Bottom of the lowest band, from local energies, in a square lattice with plane group p4mm

A particle in the infinite continuum has H = −∇² + V, where

V = −6 C₁
C₁ = cos 2x cos y + cos x cos 2y

Lengths are in units of a/2π and energies of (2πħ/a)²/2m, for a square of side a. Reciprocal vectors G = (h, j) have integer entries, and |G|² = h² + j². Bound the least energy E₀, which is measured from V's mean.

Bounds are rounded outwards (lower ones down, upper ones up). Percentages come from the printed numbers.

Term by term, V ≥ v = −(6×2) = −12. To improve on E₀ ≥ −12, write H = (∇ + ∇S)†·(∇ + ∇S) + ε, with S real and periodic. Here ε = V + ∇²S − |∇S|² is the local energy of exp(−S). The first term is nonnegative and annihilates exp(−S), so min ε ≤ E₀ ≤ max ε (Barta).

Build S from C₁. Each symmetrized wave C below has −∇²C = tC, so its coefficient in ∇Cᵢ·∇Cⱼ is that in CᵢCⱼ times (tᵢ + tⱼ − t)/2.

wave | t | size at most
C₁ | 5 | 2
C₂ = cos x cos y | 2 | 1
C₃ = cos 2x + cos 2y | 4 | 2
C₄ = cos 3x cos y + cos x cos 3y | 10 | 2
C₅ = cos 4x + cos 4y | 16 | 2
C₆ = cos 3x cos 3y | 18 | 1
C₇ = cos 4x cos 2y + cos 2x cos 4y | 20 | 2

C₁² = 1/2 + (1/2) C₂ + (1/4) C₃ + (1/2) C₄ + (1/4) C₅ + (1/2) C₆ + (1/4) C₇, so |∇C₁|² = 5/2 + 2 C₂ + (3/4) C₃ − (3/4) C₅ − 2 C₆ − (5/4) C₇

For S = s₁C₁, ε has mean −2.5 s₁², and its terms include C₁ times −6 − 5 s₁.

The coefficient −1.2 would make ∇²S cancel V. Tuned for a term-by-term estimate, S = −0.42 C₁ gives
ε = −0.441 − 3.9 C₁ − 0.3528 C₂ − 0.1323 C₃ + 0.1323 C₅ + 0.3528 C₆ + 0.2205 C₇.
The waves add up to at most 9.476 in size, so E₀ ≥ −9.92.

Tuned for the true minimum, S = −0.68 C₁ gives
ε = −1.156 − 2.6 C₁ − 0.9248 C₂ − 0.3468 C₃ + 0.3468 C₅ + 0.9248 C₆ + 0.578 C₇.
Subdivision proves −5.86 ≤ ε ≤ 5.3 everywhere.

Since min ε is concave in S, it can be maximized numerically, and then proved by subdivision. The listed waves join S in order of their terms' sizes in the last ε above. The shortfall is measured from the upper end of −4.9415 ≤ E₀ ≤ −4.9414, which Ritz's method and a Schur complement give in 506 fully symmetric functions (the ground state is positive, so it has that symmetry).

waves in S | rounded coefficient of C₁ | E₀ ≥ | relative shortfall | time
C₁ | −0.68 | −5.86 | 19% | 37 ms
+ C₂, C₇ | −0.61 | −5.25 | 6.2% | 46 ms
+ C₃, C₄, C₅, C₆ | −0.80 | −5.11 | 3.4% | 83 ms
+ 7 more from the previous row's ε | −0.61 | −4.957 | 0.32% | 2.1 s

The dual of the first row minimizes the energy over densities subject only to the uncertainty relation ⟨−∇²⟩ ≥ (25/4) ⟨C₁⟩²/⟨5/2 + 2 C₂ + (3/4) C₃ − (3/4) C₅ − 2 C₆ − (5/4) C₇⟩. These means are uncertified:

mean of | relaxed density | ground state
C₁ | 1.4 | 1.3
−∇² | 2.3 | 3.1

Second-order perturbation theory gives −6²×(1/2)/5 ≈ −3.600, which is provably too high, by about 27% of |E₀|.